Anisotropic chiral Rabi model: third level of a sector

A doublet (σz = ±1, σ₊ = σ₋† = |↑⟩⟨↓|) couples to untruncated oscillators a and b. In units of a's quantum,
H = a†a + 0.75b†b + 0.6(aσ₊ + a†σ₋) + 0.2(b†σ₊ + bσ₋).
Enclose the third-lowest eigenvalue E among the states that H connects to |0,0,↑⟩ (no quanta in a, none in b).

Bounds are rounded outwards (lower ones down, upper ones up). Gaps come from the printed numbers.

bσ₋ annihilates |0,0,↑⟩, and a†σ₋ and b†σ₊ alternately generate |0,0,↑⟩, |1,0,↓⟩, |1,1,↑⟩, |2,1,↓⟩, |2,2,↑⟩, …. In this chain d(n) = ⟨n|H|n⟩ and β(n) = ⟨n−1|H|n⟩², counting sites from 0.
|j,j,↑⟩: d(2j) = j + 0.75j = 1.75j, β(2j) = 0.04j.
|j+1,j,↓⟩: d(2j+1) = (j+1) + 0.75j = 1.75j + 1, β(2j+1) = 0.36(j+1).
Thus d = 0, 1, 1.75, 2.75, 3.5, 4.5, 5.25, 6.25, … and β = 0, 0.36, 0.04, 0.72, 0.08, 1.08, 0.12, 1.44, ….

For any weight q > 0, a link can lower the energy by at most qψ(n)² + (β/q)ψ(n−1)², by a completed square. So H ≥ diag R, with R(n) = d(n) − q(n) − β(n+1)/q(n+1) and q(0) = 0. For the tail, q(2j) = 0.625j and q(2j+1) = 0.625(j+1) give
R(2j) = 1.75j − 0.625j − 0.576 = 1.125j − 0.576,
R(2j+1) = 1.75j + 1 − 0.625(j+1) − 0.064 = 1.125j + 0.311.
Beyond site 5, R(n) ≥ R(6) = 2.799 ≥ x = 1.422, so there the pivots of H − x, eliminated inwards by p(n) = d(n) − x − β(n+1)/p(n+1), are at least q(n). From q(6) = 1.875, rounding down:
p(5): 3.078 − 0.12/1.875 → 3.014
p(4): 2.078 − 1.08/3.014 → 1.719
p(3): 1.328 − 0.08/1.719 → 1.281
p(2): 0.328 − 0.72/1.281 → −0.235
p(1): −0.422 + 0.04/0.235 → −0.252
p(0): −1.422 + 0.36/0.252 → 0.006
With two negative pivots, Sylvester's law of inertia allows at most two levels below x, so E ≥ 1.422.

Cutting the chain after site 5 can only raise each level (Ritz). At x = 1.424, rounding up:
p(5): 3.076 → 3.076
p(4): 2.076 − 1.08/3.076 → 1.725
p(3): 1.326 − 0.08/1.725 → 1.28
p(2): 0.326 − 0.72/1.28 → −0.236
p(1): −0.424 + 0.04/0.236 → −0.254
p(0): −1.424 + 0.36/0.254 → −0.006
Three are negative, so E < 1.424.

Likewise, with more digits and enough sites to converge, for levels 1 to 4:
level | uncoupled | lower | upper
1 | 0 | −0.2851 | −0.2850
2 | 1 | 1.1115 | 1.1116
3 | 1.75 | 1.4230 | 1.4231
4 | 2.75 | 2.7521 | 2.7522
Levels 2 and 3 stay at least 0.311 apart.

Levels 2 to 4 have the mean spacing D ≈ 0.820. Each row is a separate certificate, whose pivots keep more digits than the worked ones.
last site kept | lower (pivots) | upper (chain cut there) | gap/D | time
2 | 1.41 | 1.82 | 0.50 | 3 ms
3 | 1.4204 | 1.4297 | 0.011 | 4 ms
4 | 1.4220 | 1.4242 | 0.0027 | 3 ms
5 | 1.422991 | 1.423020 | 3.5e-5 | 2 ms
6 | 1.4230035 | 1.4230061 | 3.2e-6 | 2 ms
7 | 1.423004822 | 1.423004840 | 2.2e-8 | 2 ms

The uncertified eigenvector's largest weights are 45% on |1,0,↓⟩, 32% on |1,1,↑⟩ and 14% on |2,1,↓⟩, with ⟨a†a⟩ ≈ 1.07, ⟨b†b⟩ ≈ 0.476 and ⟨σz⟩ ≈ −0.184.